A lower bound worked in full for fluoroethylene (H₂CCHF) with C2–H3 at 2.2 Å, (4e, 4o)

The model geometry is planar Cs, with these bond lengths in Å: C1–C2 1.31; C2–F 1.34; C1–H1 1.08; C1–H2 1.07; C2–H3 1.08. Angles: F–C2–C1 122°, H1–C1–C2 121°, H2–C1–C2 121°, H3–C2–C1 126°. Dihedral: H1–C1–C2–F 0°. From there C2–H3 is set to 2.2 Å, the pieces moving rigidly. H is the Coulomb Hamiltonian of 4 electrons in the 4 natural orbitals of a ¹A′ CASSCF/cc-pVDZ solution, with 10 inner orbitals (9 a′, 1 a″) kept full.

Orbitals (Cs labels; main atomic weights):
1 (a″): π(C1–C2); C1 2p 53%, C2 2p 46%
2 (a′): σ(C2–H3); H3 1s 50%, C2 2p 34%
3 (a′): σ*(C2–H3); H3 1s 50%, C2 2p 31%
4 (a″): π*(C1–C2); C2 2p 50%, C1 2p 47%

With E_pq = Σ_σ a†_pσ a_qσ, and leaving out the constant energy of the nuclei and inner orbitals, H = Σ h_pq E_pq + ½ Σ (pq|rs)(E_pq E_rs − δ_qr E_ps). The integrals below, rounded to whole millihartrees (mEh), define this finite model, whose lower bounds say nothing about the continuum. Those not related to them by permutation symmetry are zero.
h₁₁ = −1457, h₂₂ = −1438, h₃₃ = −1306, h₄₄ = −1184, h₁₄ = 139, h₂₃ = −207
(11|11) = 469, (22|22) = 458, (33|33) = 488, (44|44) = 501, (11|22) = 294, (11|33) = 307, (11|44) = 471, (22|33) = 464, (22|44) = 318, (33|44) = 335
(12|12) = 10, (13|13) = 11, (14|14) = 140, (23|23) = 185, (24|24) = 17, (34|34) = 21
(11|14) = −2, (11|23) = 108, (12|13) = 11, (12|24) = −12, (12|34) = −13, (13|24) = −13, (13|34) = −14, (14|22) = −76, (14|23) = −46, (14|33) = −85, (14|44) = −20, (22|23) = 1, (23|33) = 3, (23|44) = 126, (24|34) = 19

Enclose its lowest singlet energy E by a trial state and a certificate short enough to check.

Energy bounds are rounded outwards (lower ones down, upper ones up), and floors on eigenvalues and the certificate's constant are rounded down. Gaps come from the printed energies.

The determinant Φ with occupations |2200⟩ has E₀ = 2h₁₁ + 2h₂₂ + (11|11) + (22|22) + 4(11|22) − 2(12|12) = −3707. These orthogonal functions have its spin:
E₃₂²Φ/2, with coupling to Φ (23|23) = 185, lies −2h₂₂ + 2h₃₃ − (22|22) + (33|33) − 4(11|22) + 4(11|33) + 2(12|12) − 2(13|13) = 344 above it
E₄₁²Φ/2, with coupling to Φ (14|14) = 140, lies −2h₁₁ + 2h₄₄ − (11|11) + (44|44) − 4(11|22) + 4(22|44) + 2(12|12) − 2(24|24) = 660 above it
E₃₁²E₄₂²Φ/4, with coupling to Φ 0
On Φ and these, H − E₀ has the lower triangle [0; 185, 344; 140, 0, 660; 0, 140, 185, 1014]. The coefficients 1, −0.44, −0.2, 0.09 give E ≤ −3707 − 135.3362/1.2417 ≤ −3815.99. Full CI, which is numerically exact, gives E ≤ −3820.962, so the correlation energy E₀ − E is 113.962 mEh.

On 4 electrons, H is a sum over pairs of K = (h + h′)/3 + v, where h and h′ act on the pair's two electrons and v is their repulsion. A singlet has on average 3 singlet and 3 triplet pairs. Each costs at least K's lowest eigenvalue for its spin (the D condition). The normalized pair 11 has 2×(−1457)/3 + 469 = −502.3, and 12 has (−1457 − 1438)/3 + 294 ± 10. Here are K's blocks, as rounded lower triangles, each with a floor on its eigenvalues that was proved by exact elimination.
Singlet 11, 14, 22, 23, 33, 44: [−502.3; 62.7, −269.3; 10.0, −17.0, −500.7; 15.6, −26.0, −96.2, −265.7; 11.0, −19.8, 185.0, −93.3, −382.7; 140.0, 37.2, 17.0, 26.9, 21.0, −288.3] ≥ −637.7
Singlet 12, 13, 24, 34: [−661.0; 50.0, −603.0; −41.7, −59.0, −539.0; −59.0, −52.7, 76.0, −474.0] ≥ −693.5
Triplet 12, 13, 24, 34: [−681.0; 28.0, −625.0; 17.7, 33.0, −573.0; 33.0, 24.7, 38.0, −516.0] ≥ −695.4
Triplet 14: at least −549.4
Triplet 23: at least −635.7
So E ≥ −3×693.5 − 3×695.4 = −4166.7, a gap of 303% of the correlation energy.

Holes give the Q condition. The full shell has the Fock elements F₁₁ = −1457 + 469 + 2×294 − 10 + 2×307 − 11 + 2×471 − 140 = 995, F₂₂ = −1438 + 458 + 2×294 − 10 + 2×464 − 185 + 2×318 − 17 = 960, F₃₃ = −1306 + 488 + 2×307 − 11 + 2×464 − 185 + 2×335 − 21 = 1177, F₄₄ = −1184 + 501 + 2×471 − 140 + 2×318 − 17 + 2×335 − 21 = 1387, F₁₄ = −179 and F₂₃ = 235, and the energy tr(h + F) = −866. Its 4 holes have −F for h and the same repulsion, and form 3 singlet and 3 triplet pairs.
Singlet 11, 14, 22, 23, 33, 44: [−194.3; 81.6, −183.0; 10.0, −17.0, −182.0; 15.6, −26.0, −109.4, −63.3; 11.0, −19.8, 185.0, −106.5, −296.7; 140.0, 56.1, 17.0, 26.9, 21.0, −423.7] ≥ −494.4
Singlet 12, 13, 24, 34: [−347.7; 40.7, −406.0; −28.3, −59.0, −447.3; −59.0, −39.3, 66.7, −498.7] ≥ −550.5
Triplet 12, 13, 24, 34: [−367.7; 18.7, −428.0; 4.3, 33.0, −481.3; 33.0, 11.3, 28.7, −540.7] ≥ −557.0
Triplet 14: −463.0
Triplet 23: at least −433.4
So E ≥ −866 − 3×550.5 − 3×557.0 = −4188.5, a gap of 323%.

Subtracting squares first does better. Let γ_pq = ⟨E_pq⟩ and Γ_pq,rs = Σ_στ ⟨a†_pσ a†_qτ a_sτ a_rσ⟩ = Γ_qp,sr = Γ_rs,pq in a real state, so that ⟨H⟩ = Σ h_pq γ_pq + ½ Σ (pr|qs) Γ_pq,rs. ‖B‖² is ⟨B†B⟩ summed over any spin components, P†_pq = a†_p↑a†_q↓ + a†_q↑a†_p↓ (one term if p = q), and σ_pq = a†_p σ a_q with Pauli's matrices.
s₁ = ‖P†₂₂ − 0.55P†₂₃ + 0.43P†₃₃‖² = 1.7899 − 1.3025γ₂₂ − 0.4874γ₃₃ + 1.573γ₂₃ + 0.5Γ₂₂,₂₂ + 0.3025Γ₂₃,₂₃ + 0.3025Γ₂₃,₃₂ + 0.09245Γ₃₃,₃₃ − 1.1Γ₂₂,₂₃ + 0.43Γ₂₂,₃₃ − 0.473Γ₂₃,₃₃
s₂ = ‖P†₁₁ + 0.37P†₁₄ + 0.2P†₄₄‖² = 1.3138 − 1.1369γ₁₁ − 0.1769γ₄₄ − 0.888γ₁₄ + 0.5Γ₁₁,₁₁ + 0.1369Γ₁₄,₁₄ + 0.1369Γ₁₄,₄₁ + 0.02Γ₄₄,₄₄ + 0.74Γ₁₁,₁₄ + 0.2Γ₁₁,₄₄ + 0.148Γ₁₄,₄₄
s₃ = ‖E₁₄ − 0.3E₂₃ + 0.24E₄₁ − 0.24E₃₂‖² = 0.0576γ₁₁ + 0.0576γ₂₂ + 0.09γ₃₃ + γ₄₄ + 1.0576Γ₁₄,₄₁ + 0.1476Γ₂₃,₃₂ + 0.48Γ₁₁,₄₄ − 0.624Γ₁₂,₄₃ − 0.7152Γ₁₃,₄₂ + 0.144Γ₂₂,₃₃
s₄ = ‖P†₂₃ + 0.46P†₂₂ + 0.22P†₃₃‖² = 2.26 − 1.2116γ₂₂ − 1.0484γ₃₃ − 1.36γ₂₃ + 0.1058Γ₂₂,₂₂ + Γ₂₃,₂₃ + Γ₂₃,₃₂ + 0.0242Γ₃₃,₃₃ + 0.92Γ₂₂,₂₃ + 0.1012Γ₂₂,₃₃ + 0.44Γ₂₃,₃₃
s₅ = ‖E₂₄ − 0.99E₁₃ − 0.37E₁₂ − 0.35E₂₁‖² = 0.1225γ₁₁ + 0.1369γ₂₂ + 0.9801γ₃₃ + γ₄₄ − 0.7γ₁₄ + 0.7326γ₂₃ + 0.2594Γ₁₂,₂₁ + 0.9801Γ₁₃,₃₁ + Γ₂₄,₄₂ + 0.259Γ₁₁,₂₂ + 0.693Γ₁₁,₂₃ − 0.7Γ₁₂,₂₄ + 0.7326Γ₁₂,₃₁ − 0.74Γ₁₄,₂₂ − 1.98Γ₁₄,₃₂
s₆ = ‖E₁₂ − 0.68E₄₃‖² = γ₂₂ + 0.4624γ₃₃ + Γ₁₂,₂₁ + 0.4624Γ₃₄,₄₃ − 1.36Γ₁₃,₂₄
s₇ = ‖σ₁₄ − 0.86σ₂₃ + 0.45σ₃₂ − 0.27σ₄₁‖² = 0.2187γ₁₁ + 0.6075γ₂₂ + 2.2188γ₃₃ + 3γ₄₄ − 2.1458Γ₁₄,₁₄ − 1.0729Γ₁₄,₄₁ − 1.8842Γ₂₃,₂₃ − 0.9421Γ₂₃,₃₂ + 1.62Γ₁₁,₄₄ − 2.7288Γ₁₂,₃₄ − 1.3644Γ₁₂,₄₃ + 3.926Γ₁₃,₂₄ + 1.963Γ₁₃,₄₂ + 2.322Γ₂₂,₃₃
s₈ = ‖E₂₄ + 0.97E₁₂ + 0.86E₁₃ − 0.61E₂₁‖² = 0.3721γ₁₁ + 0.9409γ₂₂ + 0.7396γ₃₃ + γ₄₄ − 1.22γ₁₄ + 1.6684γ₂₃ + 1.313Γ₁₂,₂₁ + 0.7396Γ₁₃,₃₁ + Γ₂₄,₄₂ − 1.1834Γ₁₁,₂₂ − 1.0492Γ₁₁,₂₃ − 1.22Γ₁₂,₂₄ + 1.6684Γ₁₂,₃₁ + 1.94Γ₁₄,₂₂ + 1.72Γ₁₄,₃₂

In ⟨H⟩ − 158.2s₁ − 156s₂ − 117s₃ − 37s₄ − 19s₅ − 17.5s₆ − 5s₇ − s₈, these coefficients change:
constant: −1.7899×158.2 − 1.3138×156 − 2.26×37 ≥ −571.74
γ₁₁: −1457 + 1.1369×156 − 0.0576×117 − 0.1225×19 − 0.2187×5 − 0.3721×1 ≈ −1290.18
γ₂₂: −1438 + 1.3025×158.2 − 0.0576×117 + 1.2116×37 − 0.1369×19 − 17.5 − 0.6075×5 − 0.9409×1 ≈ −1217.93
γ₃₃: −1306 + 0.4874×158.2 − 0.09×117 + 1.0484×37 − 0.9801×19 − 0.4624×17.5 − 2.2188×5 − 0.7396×1 ≈ −1239.18
γ₄₄: −1184 + 0.1769×156 − 117 − 19 − 3×5 − 1 ≈ −1308.4
γ₁₄: 278 + 0.888×156 + 0.7×19 + 1.22×1 ≈ 431.05
γ₂₃: −414 − 1.573×158.2 + 1.36×37 − 0.7326×19 − 1.6684×1 ≈ −628.12
Γ₁₁,₁₁: 234.5 − 0.5×156 = 156.5
Γ₁₂,₂₁: 10 − 0.2594×19 − 17.5 − 1.313×1 ≈ −13.74
Γ₁₃,₃₁: 11 − 0.9801×19 − 0.7396×1 ≈ −8.36
Γ₁₄,₁₄: 471 − 0.1369×156 + 2.1458×5 ≈ 460.37
Γ₁₄,₄₁: 140 − 0.1369×156 − 1.0576×117 + 1.0729×5 ≈ 0.27
Γ₂₂,₂₂: 229 − 0.5×158.2 − 0.1058×37 ≈ 145.99
Γ₂₃,₂₃: 464 − 0.3025×158.2 − 37 + 1.8842×5 ≈ 388.57
Γ₂₃,₃₂: 185 − 0.3025×158.2 − 0.1476×117 − 37 + 0.9421×5 ≈ 87.59
Γ₂₄,₄₂: 17 − 19 − 1 = −3
Γ₃₃,₃₃: 244 − 0.09245×158.2 − 0.0242×37 ≈ 228.48
Γ₃₄,₄₃: 21 − 0.4624×17.5 ≈ 12.91
Γ₄₄,₄₄: 250.5 − 0.02×156 = 247.38
Γ₁₁,₁₄: −4 − 0.74×156 = −119.44
Γ₁₁,₂₂: 10 − 0.259×19 + 1.1834×1 ≈ 6.26
Γ₁₁,₂₃: 22 − 0.693×19 + 1.0492×1 ≈ 9.88
Γ₁₁,₄₄: 140 − 0.2×156 − 0.48×117 − 1.62×5 = 44.54
Γ₁₂,₂₄: −24 + 0.7×19 + 1.22×1 = −9.48
Γ₁₂,₃₁: 22 − 0.7326×19 − 1.6684×1 ≈ 6.41
Γ₁₂,₃₄: −26 + 2.7288×5 ≈ −12.36
Γ₁₂,₄₃: −92 + 0.624×117 + 1.3644×5 = −12.17
Γ₁₃,₂₄: −26 + 1.36×17.5 − 3.926×5 = −21.83
Γ₁₃,₄₂: −92 + 0.7152×117 − 1.963×5 ≈ −18.14
Γ₁₄,₂₂: −24 + 0.74×19 − 1.94×1 = −11.88
Γ₁₄,₃₂: −26 + 1.98×19 − 1.72×1 = 9.9
Γ₁₄,₄₄: −40 − 0.148×156 ≈ −63.09
Γ₂₂,₂₃: 2 + 1.1×158.2 − 0.92×37 = 141.98
Γ₂₂,₃₃: 185 − 0.43×158.2 − 0.144×117 − 0.1012×37 − 2.322×5 ≈ 84.77
Γ₂₃,₃₃: 6 + 0.473×158.2 − 0.44×37 ≈ 64.55
Sharing each, unrounded, among its equal moments gives new integrals, and a new K.
Singlet 11, 14, 22, 23, 33, 44: [−547.12; 17.14, −405.55; 6.26, −8.40, −519.99; 6.99, −8.05, −47.65, −342.89; 11.00, −19.80, 84.77, −102.41, −369.16; 44.54, 56.99, 17.00, 26.87, 21.00, −377.51] ≥ −558.76
Singlet 12, 13, 24, 34: [−555.78; 6.52, −544.48; −8.90, −19.98, −527.11; −12.26, −27.16, 40.31, −501.29] ≥ −558.77
Triplet 12, 13, 24, 34: [−528.30; 0.11, −527.76; −0.58, −1.85, −521.11; −0.09, −0.84, 2.31, −527.10] ≥ −528.37
Triplet 14, 23: [−406.09; −17.95, −518.06] ≥ −520.87
So E ≥ −571.74 − 3×558.77 − 3×528.37 = −3833.16, a gap of 11%, and with the short trial state −3833.16 ≤ E ≤ −3815.99.

What each square buys, with the weights optimized afresh each time:
square | E ≥ with those up to it | E ≥ with all but it
s₁ | −4051 | −4007.6
s₂ | −3938.8 | −3961.4
s₃ | −3892.2 | −3914.9
s₄ | −3862.1 | −3871.3
s₅ | −3851.7 | −3857.3
s₆ | −3842.0 | −3850.1
s₇ | −3836.6 | −3841.0
s₈ | −3832.2 | −3836.6

A semidefinite program over all squares of aa, a†a† and a†a (DQG) certifies −3824.33 (a gap of 3.0%, in 0.02 s). Adding T1 and T2′, the sums of two squares of cubic operators whose three-electron terms cancel, gives −3821.034 (a gap of 0.063%, in 0.04 s).